Using the spin of an open shell in a 2-RDM bound: 5 electrons in 6 orbitals of the radical [BH]C with its H3–B–C–H4 dihedral at 30°

The radical CH₄B (SMILES [BH]C), turned about its B–C bond so that the dihedral H3–B–C–H4 is 30° (from 58°). Bond lengths in Å: B–H3 1.17; C–H5 1.09. We keep 5 electrons in 6 atom-centred combinations of ROHF/6-31G orbitals of the doublet, and freeze the other 10. They are 1 = sp(C→H5), 2 = s(H5), 3 = sp(B→H3), 4 = s(H3), 5 = sp(B), 6 = p(B).

H = Σ h_pq E_pq + ½ Σ (pq|rs)(E_pq E_rs − δ_qr E_ps), where E_pq = a_p†a_q + b_p†b_q, and a and b annihilate up and down electrons. Our bounds are for this finite model, defined by these rounded integrals, with h_pq = h_qp, (pq|rs) = (qp|rs) = (rs|pq) and all others zero. Repulsion integrals under 2 were replaced by their mean field. All energies are in millihartree.
h11 = −1637, h22 = −1404, h33 = −1647, h44 = −1515, h55 = −1517, h66 = −1547, h12 = −419, h13 = 20, h14 = 1, h15 = 23, h16 = 83, h23 = −2, h24 = −9, h25 = 1, h26 = −3, h34 = −411, h35 = −47, h36 = 13, h45 = 35, h46 = 3, h56 = 8
(11|11) = 787, (11|22) = 489, (11|33) = 266, (11|44) = 203, (11|55) = 266, (11|66) = 282, (22|22) = 824, (22|33) = 202, (22|44) = 165, (22|55) = 203, (22|66) = 214, (33|33) = 647, (33|44) = 467, (33|55) = 452, (33|66) = 497, (44|44) = 854, (44|55) = 306, (44|66) = 343, (55|55) = 508, (55|66) = 429, (66|66) = 489
(12|12) = 14, (15|15) = 2, (16|16) = 2, (34|34) = 11, (35|35) = 43, (36|36) = 68, (45|45) = 8, (46|46) = 4, (56|56) = 39
(11|12) = −2, (11|13) = −2, (11|15) = −3, (11|16) = 12, (11|23) = −4, (11|25) = −6, (11|34) = −8, (11|35) = −26, (11|36) = −3, (11|45) = 10, (11|56) = −2, (22|12) = 25, (22|13) = −2, (22|15) = −3, (22|16) = 4, (22|23) = −8, (22|24) = −2, (22|25) = −10, (22|26) = 4, (22|34) = −4, (22|35) = −15, (22|36) = −10, (22|45) = 5, (22|46) = −2, (22|56) = −7, (33|12) = −4, (33|16) = 5, (33|23) = 5, (33|25) = 2, (33|34) = 10, (33|35) = 4, (33|45) = −6, (44|12) = −2, (44|16) = 3, (44|23) = 4, (44|24) = −3, (44|25) = 2, (44|34) = 2, (44|35) = −3, (44|45) = −39, (55|12) = −4, (55|16) = 3, (55|23) = 4, (55|25) = 2, (55|34) = −10, (55|35) = 18, (55|45) = 17, (66|12) = −4, (66|16) = 2, (66|23) = 3, (66|34) = −4, (66|35) = 4, (66|45) = 6
(12|36) = −2, (13|36) = 3, (13|56) = 2, (15|36) = 3, (15|56) = 2, (16|35) = 3, (16|36) = −2, (26|36) = 2, (34|45) = −3, (36|46) = 4, (36|56) = 23, (46|56) = 2

How cheaply can we narrow the window on the energy E of the lowest doublet, and how much comes from its spin alone? The variational 2-RDM (two-electron reduced density matrix) lower bound, or bootstrap, is a semidefinite program. Its unknowns are the one- and two-body moments (expectation values), and it minimizes ⟨H⟩ under conditions that the true state meets. The moments that it finds, the minimizer, need not be those of any state. They can be taken real, and averaged over spin rotations. For an open shell, averaging over rotations makes the program smaller but the bound weaker. We start with the sum rules ⟨N⟩ = 5, ⟨E_pq N⟩ = 5⟨E_pq⟩ and ⟨S²⟩ = ¾, and with ⟨O†O⟩ ≥ 0 for every O that removes two electrons (the P condition), adds two (Q) or moves one (G). Our plan from the start is to take the state with Sz = S in place of the average over rotations. In the first step we compare that with some cheap conditions, and then we set a target for the gap. At each later step we try further conditions, going on to larger ones, up to a limit, if none gains much. We shortlist them by their results, and from that list keep the cheapest that meets the target, or else the cheapest that gains at least three quarters as much as the best.

For orbital 1, say, α1 = a1†a1, β1 = b1†b1, α1′ = 1 − α1, n1 = E11, q1 = n1 − 1, S1 is its spin, and s1 projects on single occupation. A configuration lists the number of electrons in each orbital. The upper bound comes from a trial state, here the lowest doublet eigenvector, at −6158.268. Its main configurations, with their weights rounded down, are 111110 32.0%, 201110 14.8%, 112010 11.5%, 110210 11.5%, 021110 8.1%, 200210 5.4%. Numbers are computed in floating point unless they are called proved. Proved bounds are rounded outwards. Unproved energies and gains can be off by 1 in their last digit, as we round them so that they add up. Working uses the printed numbers, an expectation value given without working uses the unrounded moments, and a 0 may be a small number rounded.

Step 1. P, Q and G give −6161.241, which leaves a gap of 2.973. We show a few of the moments, rounded, in units of 10⁻⁴. We mostly pick ones that differ a lot from the trial state's, or that a test below depends on.
moment | meaning | trial state | minimizer
q3n6 | excess electrons in sp(B→H3) times electrons in p(B) | −68 | −118
S1·S5 | spin correlation of sp(C→H5) and sp(B) | 3 | 44
S3·S4 | spin correlation of sp(B→H3) and s(H3) | −4269 | −4307
S3·S5 | spin correlation of sp(B→H3) and sp(B) | 57 | 154
S4·S5 | spin correlation of s(H3) and sp(B) | −58 | −139
E61 | an electron from sp(C→H5) to p(B) | −1914 | −1989
E63² | a pair from sp(B→H3) to p(B) | −381 | −518
Against the trial state, the minimizer changes the terms of H that move no electrons by −2.57. Among the others, it saves most on moving an electron from sp(C→H5) to p(B) (−1.41), then a pair from sp(B→H3) to p(B) (−0.94), then an electron from sp(B→H3) to sp(B) (−0.87).

In this step we search separately for inequalities that involve the total spin, and reserve up to two numbered tests for them, even if other kinds of test promise more. To find the other numbered tests, we scan thousands of simple inequalities and equations at the minimizer, and pick a few that it breaks, favouring short ones with a large estimated gain. For contrast, we sometimes add one that it meets.

(1) While sp(B) holds one electron, the other orbitals have spin 0 or 1, to make ½ in all. Then S5·S = ½(S² + S5² − (S − S5)²) is ¾ or −¼. So S5·S ≤ ¾ s5.
⟨S5·S⟩ = ⟨¾ s5 + S1·S5 + S2·S5 + S3·S5 + S4·S5 + S5·S6⟩ = ¾(9734) + 44 + (−79) + 154 + (−139) + 47 = 7327.5
⟨¾ s5 − S5·S⟩ = ¾(9734) − 7327.5 = −27, which is impossible. The trial state gives 1.6.

Erdahl's T1 condition is ⟨O†O + OO†⟩ ≥ 0 for any sum O of products of three annihilators. The three-body terms cancel.
(2) This tests the amplitude for moving an electron from s(H3) to sp(B) with the T1 operators u = a3a4b6 and v = a3a5b6, writing (u,v) for ⟨u†v + vu†⟩.
(u,u) = ⟨α3α4β6 + α3′α4′β6′⟩ = ⟨1 − α3 − α4 − β6 + α3α4 + α3β6 + α4β6⟩ = 10000 − 5019 − 5012 − 254 + 66 + 88 + 134 = 3
(v,v) = ⟨α3α5β6 + α3′α5′β6′⟩ = ⟨1 − α3 − α5 − β6 + α3α5 + α3β6 + α5β6⟩ = 10000 − 5019 − 4896 − 254 + 2483 + 88 + 77 = 2479
(u,v) = ⟨−a5†a4 + a5†a4α3 + a5†a4β6⟩ = −(−230) + (−397) + 1 = −166
For O = 15u + v, (O,O) = 225(3) + 2479 + 30(−166) = −1826, which is impossible. The trial state gives 1378. Mixing in 1826/3204 ≈ 57% of the trial state would repair it, so alone it can close at most that much of the gap.

T2 is like T1, but for products of a creator followed by two annihilators. Braces limit O to some orbitals. Three sets in braces give the orbitals for each of O's three factors. Doublet or quartet limits O to that spin. We can ask that a few orbitals have a positive reduced density matrix, with only the electron numbers and spins that the other orbitals can complete. Its higher moments are new unknowns, shared with any other condition on those orbitals.
A condition's cost is its number of Lagrange multipliers: one for an equation or inequality, and r(r + 1)/2 for each spin block with r rows, which makes 2034 for P, Q and G. Its least eigenvalue is that of its matrix at the current minimizer, in the moments' units, with a row for each distinct product of operators. Its gain is the rise in the bound when we add it and solve again. A density matrix has a row for each allowed state. Higher moments are chosen to make the least eigenvalue as large as possible, even where kept conditions share them.
Instead of averaging over rotations, we can take the member |ψ⟩ of the multiplet with Sz = S. Its up and down moments are then separate unknowns, the sum rules say that N↑ − 3, N↓ − 2 and S₊ = Σ a_p†b_p annihilate it, and each block has one change in Sz instead of one spin.
To search for good orbitals for a type of condition, we estimate the gains of many choices, solve with up to three of the most promising, and list the best. Other candidates may just take the orbitals of a numbered test. In all we solve with 13 conditions, and list 7.
condition | cost | least eigenvalue | gain
(2) alone | 1 | – | 0.086
(1) for every choice of orbitals | 6 | – | 0.071
T1 on {3,4,5,6} | 220 | −37 | 0.797
quartet T2 on {3,4,5,6} | 300 | −17 | 0.550
density matrices of {1,2,6}, {3,4,5} and {3,4,6} | 312 | −3.4 | 1.329
T1 on {2,4,6}{3,4,5,6}{3,4,5,6} | 650 | −39 | 1.187
P, Q and G for Sz = S | 5772 | – | 2.261
Taking Sz = S gains most in this table, but we put a low cap on the others' cost. Adding all of T1 instead would gain 2.218 at a cost of 2695. As planned, we take Sz = S from now on, and the gap falls to 0.712. We set a target of 0.15.

Step 2. The unit is now 10⁻⁵.
moment | meaning | trial state | minimizer
α1 − β1 | spin density of sp(C→H5) | 102 | 326
α2 − β2 | spin density of s(H5) | −149 | −456
S2·S5 | spin correlation of s(H5) and sp(B) | −157 | −391
S3·S6 | spin correlation of sp(B→H3) and p(B) | 50 | 234
E61 | an electron from sp(C→H5) to p(B) | −19135 | −19590

The negative eigenvalues of the whole T1 matrix, over spin orbitals, add up to −3323 in those units, with most weight on products of the orbitals 346 (8%), 126 (7%), 123 (5%) and 256 (5%). Those of T2 add up to −19866, led by 2†12 (3%), 1†12 (3%), 6†34 (2%) and 6†12 (2%).

(3) In a doublet, the spins of sp(B→H3) and s(H3) are correlated equally along every axis, since 3 S3z S4z − S3·S4 has spin 2, which can't couple ½ to ½.
⟨3 S3z S4z − S3·S4⟩ = ⟨½ α3α4 − ½ β3α4 − ½ α3β4 + a3†b4†b3a4 + ½ β3β4⟩ = ½(1297) − ½(28943) − ½(29330) + 28470 + ½(22) = −7, which is impossible.

T2′ extends T2 by letting each of its two squares add its own single annihilators, on any of the same orbitals, to O. Spin-resolved P, Q and G count only the part of O|ψ⟩ whose spin equals its Sz = M ≥ 0. With O′ = [S₊, O] and O″ = [S₊, O′], its squared norm is ⟨O†O⟩ − ⟨O′†O′⟩/(2M + 2) + ⟨O″†O″⟩/(2(2M + 2)(2M + 3)). The quadrupole sum rules say that all two-body operators of spin 2 have zero expectation in a doublet.
We solve with 14 conditions, and list 9.
condition | cost | least eigenvalue | gain
quadrupole sum rules | 120 | – | 0.105
T1 on {1,2}{1,2}{2,4,5} | 162 | −61 | 0.108
density matrix of {1,2,6} | 218 | – | 0.106
T2 on {6}†{2,5}{1,2,4,6} | 562 | −39 | 0.012
T1 on {1,2,5,6} | 620 | −66 | 0.126
T2′ on {1,2,5,6}†{1}{1,6} | 620 | −89 | 0.019
spin-resolved Q | 786 | −25 | 0.005
spin-resolved P | 786 | −17 | 0.010
spin-resolved G | 3294 | −59 | 0.106
We keep the quadrupole sum rules, and the gap falls to 0.607.

Step 3.
moment | meaning | trial state | minimizer
α1 − β1 | spin density of sp(C→H5) | 102 | 305
α2 − β2 | spin density of s(H5) | −149 | −391
S1·S6 | spin correlation of sp(C→H5) and p(B) | −1266 | −1397
S3·S6 | spin correlation of sp(B→H3) and p(B) | 50 | 215
E61 | an electron from sp(C→H5) to p(B) | −19135 | −19542

The negative eigenvalues of T1 add up to −2727, led by 126 (8%), 346 (7%), 123 (6%) and 256 (5%). Those of T2 add up to −16936, led by 2†12 (4%), 1†12 (3%), 6†12 (2%) and 2†16 (2%).

(4) X = −q1 − q2, or 2 less the electrons in sp(C→H5) and s(H5), takes integer values, so X² ≥ X.
⟨X⟩ = ⟨−q1 − q2⟩ = −10160 − (−13677) = 3517
⟨X²⟩ = ⟨4 − 3 α1 − 3 β1 − 3 α2 − 3 β2 + 2 α1β1 + 2 α1α2 + 2 β1α2 + 2 α1β2 + 2 β1β2 + 2 α2β2⟩ = 400000 − 3(55233) − 3(54927) − 3(42966) − 3(43357) + 2(26037) + 2(77) + 2(27921) + 2(28283) + 2(32) + 2(14181) = 3613
⟨½X(X − 1)⟩ = ½(3613) − ½(3517) = 48, so it holds. The trial state gives 102.

(5) This tests the amplitude for moving two electrons from sp(C→H5) and s(H5) to sp(B) and p(B) with the T2 operators u = b6†a1a2, v = b6†a5a6, w = b6†a3a6 and x = b6†a4a6.
(u,u) = ⟨α1α2β6′ + α1′α2′β6⟩ = ⟨β6 + α1α2 − α1β6 − α2β6⟩ = 47
(v,v) = ⟨α5α6β6′ + α5′α6′β6⟩ = ⟨β6 + α5α6 − α5β6 − α6β6⟩ = 1883
(w,w) = ⟨α3α6β6′ + α3′α6′β6⟩ = ⟨β6 + α3α6 − α3β6 − α6β6⟩ = 1945
(x,x) = ⟨α4α6β6′ + α4′α6′β6⟩ = ⟨β6 + α4α6 − α4β6 − α6β6⟩ = 1677
(u,v) = ⟨a5†a6†a2a1⟩ = 313
(u,w) = ⟨a3†a6†a2a1⟩ = 148
(u,x) = ⟨a4†a6†a2a1⟩ = 112
(v,w) = ⟨a5†a3α6 − a5†a3β6⟩ = 55
(v,x) = ⟨a5†a4α6 − a5†a4β6⟩ = −62
(w,x) = ⟨a4†a3α6 − a4†a3β6⟩ = 100
For O = 13u − 2v − w − x, (O,O) = 169(47) + 4(1883) + 1945 + 1677 − 52(313) − 26(148) − 26(112) + 4(55) + 4(−62) + 2(100) = −3767, which is impossible. The trial state gives 1522. So alone it can close at most 3767/5289 ≈ 71% of the gap.

We solve with 18 conditions, and list 12.
condition | cost | least eigenvalue | gain
(5) alone | 1 | – | 0.008
T1 on {1,2,3} | 92 | −25 | 0.064
T2 on {1,6}†{1,2}{1,2} | 116 | −32 | 0.001
T2′ on {1,2} | 216 | 43 | 0.000
density matrix of {1,2,6} | 218 | – | 0.125
T1 on {1,2,5,6} | 620 | −71 | 0.125
T2′ on {1,2,5,6}†{2}{2,6} | 620 | −98 | 0.030
spin-resolved Q | 786 | −8.5 | 0.007
spin-resolved P | 786 | −7.9 | 0.015
density matrices of {1,2,5}, {1,2,6}, {3,4,5} and {3,4,6} | 872 | – | 0.235
T2 on {1,2,6} | 1422 | −146 | 0.046
spin-resolved G | 3294 | −25 | 0.080
We keep the density matrices of {1,2,5}, {1,2,6}, {3,4,5} and {3,4,6}, and the gap falls to 0.372.

Step 4. The unit is now 10⁻⁴.
moment | meaning | trial state | minimizer
α1 − β1 | spin density of sp(C→H5) | 10 | 27
α2 − β2 | spin density of s(H5) | −15 | −37
S1·S4 | spin correlation of sp(C→H5) and s(H3) | 3 | 19
E61 | an electron from sp(C→H5) to p(B) | −1914 | −1940
E61n6 | an electron from sp(C→H5) to p(B), times electrons in p(B) | −18 | −8
Against the trial state, the minimizer changes the terms of H that move no electrons by −0.35. Among the others, it saves most on moving an electron from sp(C→H5) to p(B) (−0.50).

The negative eigenvalues of T1 add up to −138, led by 123 (7%), 126 (7%), 346 (6%) and 124 (6%). Those of T2 add up to −915, led by 2†12 (5%), 3†34 (4%), 4†34 (4%) and 1†12 (4%).

(6) This tests the amplitude for moving an electron from sp(C→H5) to s(H5) with the T2 operators u = b6†a1a2, v = b6†a1a6, w = b6†a2a6 and x = b6†a5a6.
(u,u) = ⟨α1α2β6′ + α1′α2′β6⟩ = ⟨β6 + α1α2 − α1β6 − α2β6⟩ = 7
(v,v) = ⟨α1α6β6′ + α1′α6′β6⟩ = ⟨β6 + α1α6 − α1β6 − α6β6⟩ = 81
(w,w) = ⟨α2α6β6′ + α2′α6′β6⟩ = ⟨β6 + α2α6 − α2β6 − α6β6⟩ = 85
(x,x) = ⟨α5α6β6′ + α5′α6′β6⟩ = ⟨β6 + α5α6 − α5β6 − α6β6⟩ = 185
(u,v) = ⟨a6†a2α1 − a6†a2β6⟩ = 4
(u,w) = ⟨−a6†a1α2 + a6†a1β6⟩ = 0
(u,x) = ⟨a5†a6†a2a1⟩ = 30
(v,w) = ⟨a2†a1α6 − a2†a1β6⟩ = −80
(v,x) = ⟨a5†a1α6 − a5†a1β6⟩ = −9
(w,x) = ⟨a5†a2α6 − a5†a2β6⟩ = −6
For O = 6u − 4v − 4w − x, (O,O) = 36(7) + 16(81) + 16(85) + 185 − 48(4) − 48(0) − 12(30) + 32(−80) + 8(−9) + 8(−6) = −139, which is impossible. The trial state gives 89.

We solve with 22 conditions, and list 12. From a long list like this one we also drop some at random, but never the best of all.
condition | cost | least eigenvalue | gain
(6) with any coefficients | 10 | −2.5 | 0.009
density matrix of {1,2,6} | 218 | – | 0.000
T2 on {6}†{2,6}{1,2,5} | 302 | −2.6 | 0.009
T1 on {1,4}{2,5}{1,2,4} | 362 | −1.5 | 0.032
T1 on {1,2,3,5} | 620 | −1.6 | 0.035
spin-resolved P | 786 | −0.81 | 0.015
spin-resolved Q | 786 | −0.10 | 0.001
T2′ on {3,4}†{1,2}{1,2,6} | 1098 | −11 | 0.005
T2′ on {1,2,3} | 1896 | 0.49 | 0.000
T1 on {2,3,4,5,6} | 2660 | −3.6 | 0.136
spin-resolved G | 3294 | −1.7 | 0.041
T2 on {1,2,3,4,6}†{3,4}{1,3,4} | 3320 | −16 | 0.012
The last addition has cut the gain of the density matrix of {1,2,6} from 0.125 to 0.000. We keep T1 on {2,3,4,5,6}, and the gap falls to 0.236.

Step 5. The unit is now 10⁻⁵.
moment | meaning | trial state | minimizer
α1 − β1 | spin density of sp(C→H5) | 102 | 368
α2 − β2 | spin density of s(H5) | −149 | −474
S1·S4 | spin correlation of sp(C→H5) and s(H3) | 26 | 191
S2·S5 | spin correlation of s(H5) and sp(B) | −157 | −390
E61 | an electron from sp(C→H5) to p(B) | −19135 | −19303

The negative eigenvalues of T1 add up to −773, led by 123 (7%), 124 (7%), 126 (6%) and 125 (5%). Those of T2 add up to −5933, led by 2†12 (6%), 1†12 (5%), 4†34 (4%) and 3†34 (4%).

We solve with 10 conditions, and list 8.
condition | cost | least eigenvalue | gain
density matrix of {1,2,3} | 218 | – | 0.009
T1 on {1,2,3,6} | 620 | −15 | 0.043
spin-resolved Q | 786 | −4.8 | 0.000
spin-resolved P | 786 | −7.9 | 0.008
T1 on {2,6}{1,2,3,4}{1,3,4,6} | 1812 | −22 | 0.052
spin-resolved G | 3294 | −9.9 | 0.027
T2 on {1,2,3,4} | 8432 | −182 | 0.011
all of T1 | 8610 | −49 | 0.168
We keep all of T1, and the gap falls to 0.068.

That meets the target. All three spin-resolved conditions and the quadrupole sum rules, in place of our additions, would leave 0.514. Leaving out each addition in turn would lose 0.007, 0.018, 0.000 and 0.168. So T1 on {2,3,4,5,6}, the costliest that the target can spare, could now be dropped, which would save 2660 and leave a gap of 0.068. For comparison, P, Q and G for Sz = S would leave 0.094 with all of T1 at a cost of 8610, or 0.001 with all of T2′ at a cost of 109632.

For the conditions that we kept, the Lagrange multipliers write H as a constant plus terms with nonnegative expectation values (a sum-of-squares certificate, too long to print). Rounding them and the trial state, checking in exact arithmetic and rounding the result outwards proves −6158.336 ≤ E ≤ −6158.267.
Evaluating the certificate in the trial state shows where the remaining gap is, rounded so as to add up: 0.006 in P, 0.002 in Q, 0.017 in G, 0.012 in the density matrices of {1,2,5}, {1,2,6}, {3,4,5} and {3,4,6} and 0.031 in all of T1. The other conditions have under 0.001 each.